Adsorption–desorption dynamics of a gas of hard rods

Each site of an infinite chain is empty (0) or holds a particle (1). There may be no pair of particles at distance 1. A configuration's weight has a factor 4 for each particle. A particle leaves at rate 1, and an empty site fills at the rate new weight/old weight. Bound the generator's gap Δ in equilibrium.

All bounds are rounded outwards (lower ones down, upper ones up). The percentage width comes from the printed bounds, as does the percentage after “at least”, which is rounded down.

Minus the generator is H = Σhᵢ, where hᵢ flips site i (the dot), and is a projector times the sum g of its two rates:
context | 0 → 1 | 1 → 0 | g
0·0 | 4 | 1 | 5
Elsewhere its value is forced.
The moves connect all fillings of 2 or more sites, so only constants are invariant.

Path coupling gives Δ ≥ κ if a one-site difference between two copies always heals faster, by κ, than it spreads. It spreads to a neighbour at the difference of that neighbour's two flip rates. The worst contexts, one for each net rate:
context | healing rate | spreading rates at offsets −1,1 | net
10·01 | 5 | 0, 0 | 5
00·01 | 5 | 4, 0 | 1
00·00 | 5 | 4, 4 | −3
So it fails.

On 2 free sites (in parentheses) between fixed ones, the nonzero blocks of H are
0(00,01,10)0: [[8,−4,−4], [−1,1,0], [−1,0,1]], eigenvalues 0, 1, 9
0(00,10)1 (and 1 more with this spectrum): [[4,−4], [−1,1]], eigenvalues 0, 5

On 3 free sites, the nonzero blocks of H are
0(000,001,010,100,101)0: [[12,−4,−4,−4,0], [−1,5,0,0,−4], [−1,0,1,0,0], [−1,0,0,5,−4], [0,−1,0,−1,2]], characteristic polynomial x(x − 5)(x³ − 20x² + 93x − 58), eigenvalues 0, 0.736, 5, 5.90, 13.4
0(000,010,100)1 (and 1 more with this spectrum): [[8,−4,−4], [−1,1,0], [−1,0,1]], eigenvalues 0, 1, 9
1(000,010)1: [[4,−4], [−1,1]], eigenvalues 0, 5

A short certificate, checked exactly, is M = 0.14{h₁,h₂} + 0.36{h₂,h₃} + 0.36{h₃,h₄} + 0.14{h₄,h₅} + 0.25{h₁,h₃} + 0.5{h₂,h₄} + 0.25{h₃,h₅} + 0.5{h₁,h₄} + 0.5{h₂,h₅} + {h₁,h₅} + 0.3h₁ + 1.22h₂ + 1.8h₃ + 1.22h₄ + 0.32h₅ ≥ 0, with h² = 5h. The anticommutators have total weight 1 at each distance up to 4, as in H², and farther terms commute and have products ≥ 0. So the translates of M add up to at most H² − 0.14H, and Δ ≥ 0.14.

The transfer matrix on 0, 1 is [[1,4], [1,0]]. From x² − x − 4 = 0 its top eigenvalue is (1 + √17)/2, with left vector (1, 1.562) and right (1, 0.3904). Unrounded, these give P(00) = 0.24254, P(01) = 0.37873, P(10) = 0.37873.

Upper bounds. A test function Σₓe^(ikx)uₓ gives Δ ≤ f/S, its Dirichlet form over its variance, per site. Below, [w] is 1 where the string w occurs and 0 elsewhere. For u = [0] at k = π, f sums probability × rate × |change|² over one direction of each move that contributes: (1→0) 0.379 × 1 × 1. S is the Fourier sum of the covariances at all distances, and both come from unrounded values. The best few distinct bounds from each length of string, with k the best multiple of π/2 or π/3 for each u:
u | mean | covariance at distance 0, 1, … | k | S | f | Δ ≤
[0] | 0.621 | 0.235, −0.143, 0.0874 | π | 0.970 | 0.379 | 0.391
[00] | 0.243 | 0.184, 0.0359, −0.0219 | 2π/3 | 0.194 | 0.379 | 1.96
[01] | 0.379 | 0.235, −0.143, 0.0874 | π | 0.970 | 0.379 | 0.391
[010] | 0.379 | 0.235, −0.143, 0.0874 | π | 0.970 | 0.379 | 0.391
[101] | 0.231 | 0.178, −0.0533, 0.0874 | π | 0.732 | 0.743 | 1.02
[0101] | 0.231 | 0.178, −0.0533, 0.0874, −0.0533 | π | 0.732 | 0.743 | 1.02
Optimizing u on 2, 3, 4, 7, 9 sites (1, 2, 3, 13, 34 parameters, 0.08 s) gives Δ ≤ 0.391, 0.298438, 0.298438, 0.298438, 0.298438 at k = π.

Lower bounds. Let εₘ be the least nonzero level of m consecutive terms with the worst fixed boundary. Terms more than 1 apart commute, so their products are ≥ 0, and ‖h‖ ≤ 5. Squaring the block and adding its translates, as Knabe did, then gives Δ ≥ (mεₘ − 5)/(m − 1), which no length below makes positive. Gosset and Mozgunov's weights j(m + 1 − j) on the terms give (275/288)(ε₉ − 3/11) at m = 9. More flexibly, a semidefinite program makes Σᵢⱼhᵢhⱼ/(m − |i − j|) − γΣhᵢ/m + Y⊗1 − 1⊗Y ≥ 0 on the block, where Y acts on the excited states of m − 1 terms, within each class of strings that they connect. Over all translates Y cancels and only distant products are missing, so H² ≥ γH and Δ ≥ γ.
m | largest matrix | εₘ ≥ | that boundary | Gosset–Mozgunov | unknowns in Y | γ | seconds
2 | 3 | 1 | 0…0 | none | 1 | fails (≈ −3.0) | 0.01
3 | 5 | 0.7358 | 0…0 | none | 5 | fails (≈ −0.19) | 0.01
4 | 8 | 0.6116 | 0…0 | none | 17 | 0.298437 | 0.03
5 | 13 | 0.5281 | 0…0 | none | – | not run | <0.01
6 | 21 | 0.4760 | 0…0 | none | – | not run | <0.01
7 | 34 | 0.4389 | 0…0 | 0.0222 | – | not run | <0.01
8 | 55 | 0.4126 | 0…0 | 0.0772 | – | not run | 0.01
9 | 89 | 0.3929 | 0…0 | 0.114 | – | not run | 0.02

What mattered at m = 4. Each version of that inequality is limited by a worst block state (uncertified), whose products at distance 0, 1, … add up to about the best γ, in units of its energy. With Y = 0 it has 19, 31, 31, 19% of its energy on successive terms, whereas Y forces equal shares.
version | products by distance | γ
Y = 0 | 5.000, −6.195, 0.566, ≈0 | none
no products beyond distance 1 | 5.000, −6.326 | none
full | 5.000, −5.300, 0.598, ≈0 | 0.298437

So 0.298437 ≤ Δ ≤ 0.298438, a width of under 0.001% of the upper bound. The level ε₉ exceeds Δ by at least 31%.